Bounds on ground-state correlations in the spinless t–V model on the plaquette ladder at n = 1/2

Spinless fermions move on an infinite one-dimensional lattice with sites A, B, C and D in each cell. Each cell's bonds, with the far end's cell offset in brackets, are of three types:
  α (in plaquettes): A–B, C–D, with t = 1, V = 0.5
  β (in plaquettes): A–C, B–D, with t = 1, V = 0.5
  γ (between plaquettes): B–A(1), D–C(1), with t = 0.5, V = 0.25
Each site has three bonds.

  H = Σ_bonds [−t T_ij + V q_i q_j],

with T_ij = c†_i c_j + h.c. and q_i = n_i − ½. There are n = 1/2 fermions per site, or 2 per cell, and e is the ground-state energy per site. What can be proved about ⟨q(A0) q(C0)⟩ and ⟨T(A0,C0)⟩ and about other local means, in any ground state averaged over the translations and point symmetries of H? Sites are named by position, so B1 is site B of cell 1.

Bounds and proved ranges are rounded outwards (lower ends down, upper ends up). Percentages and ratios come from the printed numbers.

Averaging also over the particle–hole symmetry changes none of the means bounded here. The state's expectation values (moments) have the given density, and obey four more kinds of constraint. Minimizing and maximizing a mean over all symmetric moments that do so is a semidefinite program, whose dual certifies the range.

Positivity: ⟨O†O⟩ ≥ 0 for every O on one bond, and for all linear combinations of the following. Operators are taken from windows: those of radius 0 to 9, counted in bonds, around the sites A0 B0 C0 D0 A1 C1 hold 6, 10, 14, 18, …, 38 and 42 sites. The largest supplies c_i. That of radius 6 supplies n_i; c†_i c_j; c_i c_j; q_i c_j. Here a pair i, j is a bond. Adjoints are included. Positivity is also imposed for all O on the sites A0 B0 C0 D0 A1 C1. These involve 651 moments and give e ≥ −0.64883.

Energy: a ground state lies below every trial state. Uncorrelated sites, filled at random, have energy 0. A Hartree–Fock state (densities that differ by up to 0.31 on equivalent sites) gives e ≤ −0.63352. Matrix-product states of bond dimension 16, 40 and 100 give e ≤ −0.63763, −0.63845 and −0.63857. So the moments' energy is held below −0.63857.

Stationarity: ⟨[H, O]⟩ = 0 for every number-conserving O. A search among O of low degree gave 14 independent equations with no new moments, raising the bound to −0.64815.

Stability: the state is a ground state of H − μN for some chemical potential μ, so ⟨O†[H − μN, O]⟩ ≥ 0. This is imposed for linear combinations of one-site operators from the window of radius 6. Particle–hole symmetry allows μ = 0, so they may add or remove particles. For Hermitian O it is the sum rule ⟨[O, [H, O]]⟩ ≥ 0:
  O = q(A1) gives ⟨T(A1,B1)⟩ + ⟨T(A1,C1)⟩ + 0.5⟨T(B0,A1)⟩ ≥ 0.

The table has the proved ranges as constraints are added, and then as some are weakened again.
constraints | ⟨q(A0) q(C0)⟩ | ⟨T(A0,C0)⟩ | seconds
single bonds and energy | −0.250 to 0.250 | −0.536 to 1.000 | <0.1
positivity and energy | −0.148 to −0.035 | 0.230 to 0.586 | 5
+ stationarity | −0.138 to −0.044 | 0.237 to 0.585 | 5
+ stability | −0.138 to −0.044 | 0.237 to 0.585 | 5
all four, with the mean-field ceiling −0.63352 | −0.148 to −0.031 | 0.196 to 0.625 | 5
no energy ceiling | −0.219 to −0.010 | 0.055 to 0.867 | 5
no energy ceiling and no stability | −0.250 to 0.250 | −0.990 to 0.990 | 4
For ⟨q(A0) q(C0)⟩, stationarity narrows the range by 17%. With no ceiling it is 2.2 times as wide, and there stability cuts 58% of the range. For ⟨T(A0,C0)⟩, stationarity narrows the range by 2.2%. With no ceiling it is 2.3 times as wide, and there stability cuts 59% of the range.

With all constraints, the proved ranges are these, beside uncertified values.
mean | bonds apart | proved range | best trial state | mean field
⟨T(A0,C0)⟩ | 1 | 0.237 to 0.585 | 0.406 | 0.406
⟨T(B0,A1)⟩ | 1 | 0.321 to 0.458 | 0.410 | 0.401
⟨T(A0,B0)⟩ | 1 | 0.392 to 0.711 | 0.558 | 0.560
⟨q(A0) q(C0)⟩ | 1 | −0.138 to −0.044 | −0.076 | −0.065
⟨q(B0) q(A1)⟩ | 1 | −0.106 to −0.025 | −0.065 | −0.065
⟨q(A0) q(B0)⟩ | 1 | −0.168 to −0.076 | −0.108 | −0.103
⟨q(B0) q(C1)⟩ | 2 | −0.016 to 0.080 | 0.025 | 0.024
⟨q(A0) q(A1)⟩ | 2 | −0.030 to 0.083 | 0.023 | 0.024
⟨q(A0) q(D0)⟩ | 2 | 0.007 to 0.045 | 0.022 | 0.014

The ranges exclude none of the mean-field values. The energy itself is known to 1.5% of the 0.63857 gained over the uncorrelated sites: −0.64815 ≤ e ≤ −0.63857.